Sums of squares for the gap of a 4-state chain with a matrix-product ground state

On an infinite chain with the states |0⟩, |1⟩, |2⟩, |3⟩, Ω has amplitudes ⋯A(s₁)A(s₂)⋯, where
A(0) = [[2,1], [0,−1]]
A(1) = [[0,0], [3,−2]]
A(2) = [[0,1], [0,0]]
A(3) = [[1,0], [1,2]]
In H = Σhᵢ, each h projects 2 adjacent sites on the kernel of their density matrix in Ω. Bound the bulk gap Δ.

All bounds are rounded outwards (lower ones down, upper ones up). The percentage width comes from the printed bounds, as does the percentage after “at least”, which is rounded down.

The entries of A(s₁)A(s₂) give the 2-site states that occur in Ω:
(1,1): 4|00⟩ + 3|01⟩ + 3|03⟩ + 3|21⟩ + |23⟩ + 2|30⟩ + |33⟩
(1,2): |00⟩ − 2|01⟩ + 2|02⟩ + 2|03⟩ − |20⟩ − 2|21⟩ + 2|23⟩ + |30⟩ + |32⟩
(2,1): −3|01⟩ − |03⟩ + 6|10⟩ − 6|11⟩ + |13⟩ + 2|30⟩ + 6|31⟩ + 3|33⟩
(2,2): |00⟩ + 2|01⟩ − 2|03⟩ + 5|10⟩ + 4|11⟩ + 3|12⟩ − 4|13⟩ − |30⟩ − 4|31⟩ + |32⟩ + 4|33⟩
They span 4 of 16 dimensions. Products of length 1 span all 2×2 matrices and 2 sites have exactly 4 zero-energy states. So on any longer stretch those differ only by their end indices, and Ω is the infinite chain's only one. The range of h, split into the parts P that it does not mix, is the orthogonal complement, spanned by these vectors:
P₁: |22⟩
P₂: |11⟩ + |31⟩; |00⟩ − |21⟩ − |23⟩ − |32⟩; |00⟩ − |03⟩ + |13⟩ + |23⟩ − |30⟩; |02⟩ + 2|20⟩; |03⟩ + |10⟩ + |20⟩ − |30⟩ − |33⟩; |01⟩ + |02⟩ − |03⟩ − |11⟩ − |13⟩ + |23⟩ − |33⟩; |01⟩ − |03⟩ − |12⟩ + |20⟩ − |21⟩ + |23⟩ + |30⟩; |10⟩ + |11⟩ + |13⟩ − |20⟩ − |23⟩ + |30⟩ − |33⟩; |01⟩ + |03⟩ − |11⟩ + |12⟩ − |20⟩ − |21⟩ − |23⟩ − |30⟩; |01⟩ + |02⟩ − 2|12⟩ − |21⟩ − |23⟩ + |33⟩; |00⟩ − |11⟩ − |13⟩ − |23⟩ − |30⟩ + 2|32⟩ − |33⟩

The transfer map E(X) = ΣA(s)XA(s)ᵀ is [[5,2,2,2], [1,0,0,−1], [1,0,0,−1], [10,−4,−4,9]] on X₁₁,X₁₂,X₂₁,X₂₂. From x(x − 12)(x² − 2x − 11) = 0 its top eigenvalue is λ = 12, with left eigenvector L = [[14,−1], [−1,10]] and right R = [[4,−1], [−1,16]]. The next in modulus is 4.46, so the correlation length is 1.01.

One site has density matrix [[580,357,212,−248], [357,1120,35,−574], [212,35,224,−45], [−248,−574,−45,692]]/2616. A single mode Σₓe^(ikx)(Oₓ − ⟨O⟩)Ω is orthogonal to Ω, so Δ is at most its energy f/S, where f and S are the Fourier sums over all x of ⟨O₀†HOₓ⟩ and of the connected Cₓ = ⟨O₀†Oₓ⟩. Cₓ and S come from unrounded values. The 9 best distinct bounds from the |s⟩⟨t|, with k the best multiple of π/2 or π/3 for each O:
O | ⟨O⟩ | C₀, C₁, C₂ | f | k | S | Δ ≤
|0⟩⟨0| | 145/654 | 0.173, −0.0127, 0.00699 | 0.211 − 0.0182 cos k | π | 0.213 | 1.08
|0⟩⟨2| | 53/654 | 0.0791, −0.0208, 0.00260 | 0.09636 − 0.02664 cos k | π | 0.1274 | 0.966
|0⟩⟨3| | −31/327 | 0.256, 0.0229, 0.0147 | 0.346 + 0.00946 cos k | 0 | 0.344 | 1.04
|1⟩⟨0| | 119/872 | 0.203, 0.0133, 0.00321 | 0.288 − 0.00431 cos k | 0 | 0.240 | 1.19
|1⟩⟨1| | 140/327 | 0.245, −0.0406, 0.0129 | 0.241 − 0.0267 cos k | π | 0.355 | 0.755
|1⟩⟨2| | 35/2616 | 0.0854, 0.00317, 0.000564 | 0.114 − 0.00239 cos k | 0 | 0.0936 | 1.20
|1⟩⟨3| | −0.219 | 0.216, 0.0500, 0.0115 | 0.230 + 0.0230 cos k | 0 | 0.353 | 0.717
|3⟩⟨0| | −31/327 | 0.213, 0.0229, 0.0147 | 0.323 + 0.00805 cos k | 0 | 0.301 | 1.10
|3⟩⟨1| | −0.219 | 0.380, 0.0500, 0.0115 | 0.579 + 0.0629 cos k | 0 | 0.517 | 1.25
Optimizing a plane wave of one tensor B that replaces the A's on 1, 2, 3, 4 sites (12, 48, 192, 768 parameters, 3 s) gives Δ ≤ 0.277, 0.275, 0.275, 0.275 at k = 0.

Lower bounds. Let εₘ be the least nonzero level of m consecutive terms with open ends. Terms more than 1 apart commute, so their products are ≥ 0, and ‖h‖ ≤ 1. Squaring the block and adding its translates, as Knabe did, then gives Δ ≥ (mεₘ − 1)/(m − 1). Gosset and Mozgunov's weights j(m + 1 − j) on the terms give (25/18)(ε₃ − 3/10) at m = 3. More flexibly, a semidefinite program makes Σᵢⱼhᵢhⱼ/(m − |i − j|) − γΣhᵢ/m + Y⊗1 − 1⊗Y ≥ 0 on the block, where Y acts on the excited states of m − 1 terms, within each class of strings that they connect. Over all translates Y cancels and only distant products are missing, so H² ≥ γH and Δ ≥ γ.
m | largest matrix | εₘ ≥ | Knabe | Gosset–Mozgunov | unknowns in Y | γ | seconds
2 | 63 | 0.4374 | none | none | 67 | 0.221 | 0.06
3 | 255 | 0.3649 | 0.0473 | 0.0901 | 1771 | 0.261 | 4

What mattered at m = 3. Each version of that inequality is limited by a worst block state (uncertified), whose products at distance 0, 1, … add up to about the best γ, in units of its energy. With Y = 0 it has 28, 50, 22% of its energy on successive terms, whereas Y forces equal shares.
version | % of its energy in the leading parts of h | products by distance | γ
Y = 0 | P₂: 99, P₁: 1 | 1.0000, −0.9536, 0.0050 | 0.0514
no products beyond distance 1 | P₂: 99, P₁: 1 | 1.000, −0.766 | 0.233
full | P₂: 99, P₁: 1 | 1.000, −0.746, 0.008 | 0.261
The best trial state puts 1, 99% of its energy in P₁, P₂.

So 0.261 ≤ Δ ≤ 0.275, a width of 5.1% of the upper bound. The level ε₃ exceeds Δ by at least 32%. A ring of 7 sites has gap 0.272 (uncertified).